Casimir bounds for a Heisenberg magnet on a ring of ten sites

Site i has spin sᵢ and spin vector Sᵢ (ħ = 1). Enclose the lowest eigenvalue E₀ of
  (a) H = S₁·S₂ + S₁·S₁₀ + S₂·S₃ + S₃·S₄ + S₄·S₅ + S₅·S₆ + S₆·S₇ + S₇·S₈ + S₈·S₉ + S₉·S₁₀, with all spins 1/2
  (b) H = S₁·S₂ + S₁·S₁₀ + S₂·S₃ + S₃·S₄ + S₄·S₅ + S₅·S₆ + S₆·S₇ + S₇·S₈ + S₈·S₉ + S₉·S₁₀, with all spins 2
  (c) H = S₁·S₂ + S₁·S₁₀ + S₂·S₃ + S₃·S₄ + S₄·S₅ + S₅·S₆ + S₆·S₇ + S₇·S₈ + S₈·S₉ + S₉·S₁₀, with all spins 1

Bounds are rounded outwards (lower ones down, upper ones up). Percentages come from the rounded numbers as printed.

(a) Giving each term its own lowest eigenvalue, E₀ ≥ −15/2. Larger blocks can do better, and the addition of angular momenta solves some of them.

If the spins of two groups of sites add up to p ≥ q, the scalar product of their spin vectors is at least −q(p + 1). Allowing stars (a site with some of its neighbours), write H as the sum of the left sides in
  S₁·(S₂ + S₁₀) ≥ −(1/2)·2 = −1
  S₃·(S₂ + S₄) ≥ −1
  S₅·(S₄ + S₆) ≥ −1
  S₇·(S₆ + S₈) ≥ −1
  S₉·(S₈ + S₁₀) ≥ −1
So E₀ ≥ −5.

For an upper bound, take 2a + 2b + c + d, where a = (1,2)(3,4)(5,6)(7,8)(9,10), b = (1,10)(2,3)(4,5)(6,7)(8,9), c = (1,2)(3,4)(5,10)(6,7)(8,9), d = (1,6)(2,3)(4,5)(7,8)(9,10) are products of singlets (↑↓ − ↓↑)/√2. Between two of them, Sᵢ·Sⱼ is −3/4 or 3/4 times the overlap if their bonds link i to j in an odd or even number of steps, and otherwise 0. So
  ⟨a|H|a⟩ = (3/4)(−1 − 1 − 1 − 1 − 1) = −15/4
  ⟨a|b⟩ = 1/16, ⟨a|H|b⟩ = (3/64)(−1 − 1 − 1 − 1 − 1 − 1 − 1 − 1 − 1 − 1) = −15/32
  ⟨a|c⟩ = 1/4, ⟨a|H|c⟩ = (3/16)(−1 − 1 − 1 − 1 − 1 − 1 − 1) = −21/16
  ⟨a|d⟩ = 1/4, ⟨a|H|d⟩ = (3/16)(−1 − 1 − 1 − 1 − 1 − 1 − 1) = −21/16
  ⟨b|H|b⟩ = (3/4)(−1 − 1 − 1 − 1 − 1) = −15/4
  ⟨b|c⟩ = 1/4, ⟨b|H|c⟩ = (3/16)(−1 − 1 − 1 − 1 − 1 − 1 − 1) = −21/16
  ⟨b|d⟩ = 1/4, ⟨b|H|d⟩ = (3/16)(−1 − 1 − 1 − 1 − 1 − 1 − 1) = −21/16
  ⟨c|H|c⟩ = (3/4)(−1 − 1 − 1 − 1) = −3
  ⟨c|d⟩ = 1/16, ⟨c|H|d⟩ = (3/64)(−1 − 1 − 1 − 1 − 1 − 1 − 1 − 1 − 1 − 1) = −15/32
  ⟨d|H|d⟩ = (3/4)(−1 − 1 − 1 − 1) = −3
and ⟨H⟩ = [4·(−15/4) + 8·(−15/32) + 4·(−21/16) + 4·(−21/16) + 4·(−15/4) + 4·(−21/16) + 4·(−21/16) − 3 + 2·(−15/32) − 3]/[4 + 8·(1/16) + 4·(1/4) + 4·(1/4) + 4 + 4·(1/4) + 4·(1/4) + 1 + 2·(1/16) + 1] = −329/78 ≤ −4.2179.

Hence −5 ≤ E₀ ≤ −4.2179, a gap of 19% of the trial energy's depth below the spectrum's mean (at 0). Numerically (uncertified) E₀ ≈ −4.5154, so the lower bound has 62% of the slack.

(b) Term by term, E₀ ≥ −60.

Allowing stars, write H as the sum of the left sides in
  S₁·(S₂ + S₁₀) ≥ −2·5 = −10
  S₃·(S₂ + S₄) ≥ −10
  S₅·(S₄ + S₆) ≥ −10
  S₇·(S₆ + S₈) ≥ −10
  S₉·(S₈ + S₁₀) ≥ −10
So E₀ ≥ −50.

For an upper bound, take the state with
  S₁ + S₉ (spin 4) and S₁₀ coupled to spin 2 down, with scalar product −10 and ⟨S₁ᶻ⟩ = ⟨S₉ᶻ⟩ = −5/3, ⟨S₁₀ᶻ⟩ = 4/3
  S₃ and S₂ + S₄ (spin 4) coupled to spin 2 up, with scalar product −10 and ⟨S₂ᶻ⟩ = ⟨S₄ᶻ⟩ = 5/3, ⟨S₃ᶻ⟩ = −4/3
  S₆ and S₅ + S₇ (spin 4) coupled to spin 2 down, with scalar product −10 and ⟨S₅ᶻ⟩ = ⟨S₇ᶻ⟩ = −5/3, ⟨S₆ᶻ⟩ = 4/3
  S₈ᶻ = 2
In a group of sites at its largest spin p, Sᵢ acts as sᵢ/p times the group's spin, and an inner bond gives sᵢsⱼ. The moments follow from a rule: if spins p and q are coupled to total spin S with Sᶻ = S, the first has the mean z component [S(S+1) + p(p+1) − q(q+1)]/(2S + 2). A bond between separate factors of the state gives ⟨Sᵢᶻ⟩⟨Sⱼᶻ⟩. This gives ⟨H⟩ = (−5/3)·(5/3) − 5 − 5 − 5 + (5/3)·(−5/3) − 5 − 5 + (−5/3)·2 + 2·(−5/3) − 5 = −380/9 ≤ −42.2222.

Hence −50 ≤ E₀ ≤ −42.2222, a gap of 18% of the trial energy's depth below the spectrum's mean (at 0).

(c) Term by term, E₀ ≥ −20.

Allowing stars, write H as the sum of the left sides in
  S₁·(S₂ + S₁₀) ≥ −1·3 = −3
  S₃·(S₂ + S₄) ≥ −3
  S₅·(S₄ + S₆) ≥ −3
  S₇·(S₆ + S₈) ≥ −3
  S₉·(S₈ + S₁₀) ≥ −3
So E₀ ≥ −15.

For an upper bound, take the state with
  S₂ and S₁ + S₃ (spin 2) coupled to spin 1 up, with scalar product −3 and ⟨S₁ᶻ⟩ = ⟨S₃ᶻ⟩ = 3/4, ⟨S₂ᶻ⟩ = −1/2
  S₄ + S₆ (spin 2) and S₅ coupled to spin 1 down, with scalar product −3 and ⟨S₄ᶻ⟩ = ⟨S₆ᶻ⟩ = −3/4, ⟨S₅ᶻ⟩ = 1/2
  S₈ and S₇ + S₉ (spin 2) coupled to spin 1 up, with scalar product −3 and ⟨S₇ᶻ⟩ = ⟨S₉ᶻ⟩ = 3/4, ⟨S₈ᶻ⟩ = −1/2
  S₁₀ᶻ = −1
This gives ⟨H⟩ = −3/2 + (3/4)·(−1) − 3/2 + (3/4)·(−3/4) − 3/2 − 3/2 + (−3/4)·(3/4) − 3/2 − 3/2 + (3/4)·(−1) = −93/8 = −11.625.

Hence −15 ≤ E₀ ≤ −11.625, a gap of 29% of the trial energy's depth below the spectrum's mean (at 0).